The vorticity at which a superconducting ring nucleates in a non-uniform field

The linearized Ginzburg–Landau operator H = (−i∇ − A)² − 6r² acts on the continuum ring 1/3 < r < 1, with ψ = 0 at r = 1/3 and ∂ψ/∂r = 0 at r = 1. The field is B = −4 + 8r², in the hole too, so A_φ = −2r + 2r³. Which angular factor e^(imφ) has the lowest level E, and what is E?

Bounds are rounded outwards (lower ones down, upper ones up). Gaps come from the printed numbers.

The enclosed flux is Φ = −2r² + 2r⁴ quanta, and sector m has the potential (m − Φ)²/r² − 6r². Since −0.5 ≤ Φ ≤ 0, any m < −1 or m > 0 has a higher potential everywhere than the nearer of those two, and can't be lowest. Put r = 1/3 + (2/3)x and call the radial function f(x). For f > 0 obeying the boundary conditions, a sector's lowest level lies within the range of Hf/f (Barta). When its numerator and denominator are expanded in x^j(1 − x)^(n − j), with n the larger degree, Hf/f is a weighted mean of the ratios of their coefficients. Numerical solutions suggest separating the sectors at −0.1.

m = 0: Hf = [−(6561 + 13122x)f″ − 13122f′ − (920 + 6544x + 17952x² + 23744x³ + 14080x⁴ − 1536x⁵ − 7168x⁶ − 2048x⁷)f]/(2916 + 5832x), with f′(1) = 0.
  f = x(15 − 15x + 20x² − 30x³ + 38x⁴ − 37x⁵ + 21x⁶ − 5x⁷), f′ = 15 − 30x + 60x² − 120x³ + 190x⁴ − 222x⁵ + 147x⁶ − 40x⁷,
  Hf/f = (−6900 − 42180x + 561340x² − 2686675x³ + 5819491x⁴ − 5791085x⁵ + 2127436x⁶ + 2724x⁷ + 32888x⁸ − 1808x⁹ − 11424x¹⁰ − 42368x¹¹ + 33536x¹² + 3584x¹³ − 5120x¹⁴)/(21870 + 21870x − 14580x² + 14580x³ − 32076x⁴ + 56862x⁵ − 77274x⁶ + 53946x⁷ − 14580x⁸).
The ratios are −6900/21870 ≈ −0.32, −138780/328050 ≈ −0.42, −614900/2259900 ≈ −0.27, −1752235/9506160 ≈ −0.18, −5655874/27312714 ≈ −0.21, −15841000/56751192 ≈ −0.28, −28559669/88001964 ≈ −0.32, −31201078/103484466 ≈ −0.30, −20405136/92708388 ≈ −0.22, −8537868/62918532 ≈ −0.14, −3899934/31812102 ≈ −0.12, −2710503/11610054 ≈ −0.23, −1300050/2889756 ≈ −0.45, −262440/438858 ≈ −0.60, −6561/30618 ≈ −0.21, all below −0.1.

m = −1: Hf = [−(6561 + 26244x + 26244x²)f″ − (13122 + 26244x)f′ + (14956 − 44672x − 46592x² − 18176x³ − 40832x⁴ − 26624x⁵ + 10240x⁶ + 16384x⁷ + 4096x⁸)f]/(2916 + 11664x + 11664x²).
  f = x(19 − 19x + 32x² − 64x³ + 99x⁴ − 112x⁵ + 82x⁶ − 34x⁷ + 6x⁸), f′ = 19 − 38x + 96x² − 256x³ + 495x⁴ − 672x⁵ + 574x⁶ − 272x⁷ + 54x⁸,
  Hf/f = (10862 − 199050x + 1703842x² − 5693239x³ + 5933042x⁴ + 8482098x⁵ − 26285440x⁶ + 23093118x⁷ − 7587528x⁸ + 777088x⁹ + 34176x¹⁰ − 345472x¹¹ + 35200x¹² + 188416x¹³ − 79872x¹⁴ − 20480x¹⁵ + 12288x¹⁶)/(27702 + 83106x + 46656x² − 17496x³ − 42282x⁴ + 40824x⁵ + 43740x⁶ − 224532x⁷ + 288684x⁸ − 163296x⁹ + 34992x¹⁰).
The ratios are 10862/27702 ≈ 0.39, −25258/526338 ≈ −0.05, 21532/4617486 ≈ 0.005, 3343019/24874938 ≈ 0.13, 16171647/92206836 ≈ 0.18, 31546414/249593562 ≈ 0.13, 25113644/510805926 ≈ 0.05, 465177/806908230 ≈ 6e-4, 2153817/994945032 ≈ 0.002, 36600066/961094646 ≈ 0.04, 51539652/724959882 ≈ 0.07, 28368549/422509446 ≈ 0.07, 3575745/186504444 ≈ 0.02, −2313846/60278094 ≈ −0.04, −393660/13450050 ≈ −0.03, 255879/1850202 ≈ 0.14, 59049/118098 ≈ 0.50, all above −0.1.

So the ground state has m = 0. Polynomials fitted to flatten Hf/f about the numerical energies, checked exactly, for it and for m = −1, which lies about 0.402 higher:
degree | E ≥ | E ≤ | m = −1 level ≥ | ≤ | E's gap/splitting | seconds
3 | −6 | 14 | −5 | 19 | 50 | 0.007
4 | −2.4 | 3.9 | −4 | 8 | 16 | 0.01
6 | −0.68 | 0.15 | −0.8 | 1.1 | 2.1 | 0.02
8 | −0.334 | −0.261 | 0.00 | 0.21 | 0.18 | 0.02
11 | −0.3000 | −0.2980 | 0.1000 | 0.1069 | 0.0050 | 0.03
15 | −0.299049 | −0.299035 | 0.103338 | 0.103400 | 3.5e-5 | 0.05
20 | −0.299041812 | −0.299041788 | 0.10336849 | 0.10336865 | 6.0e-8 | 0.08

The candidate sectors' lowest levels are about 0.103 (m = −1) and −0.299 (m = 0).

The lowest sector as B is scaled:
factor | m | lower | upper
0.3 | 0 | −0.5401 | −0.5400
0.55 | 0 | −0.4837 | −0.4836
0.85 | 0 | −0.3725 | −0.3723
1 | 0 | −0.2991 | −0.2990
1.1 | 0 | −0.2437 | −0.2435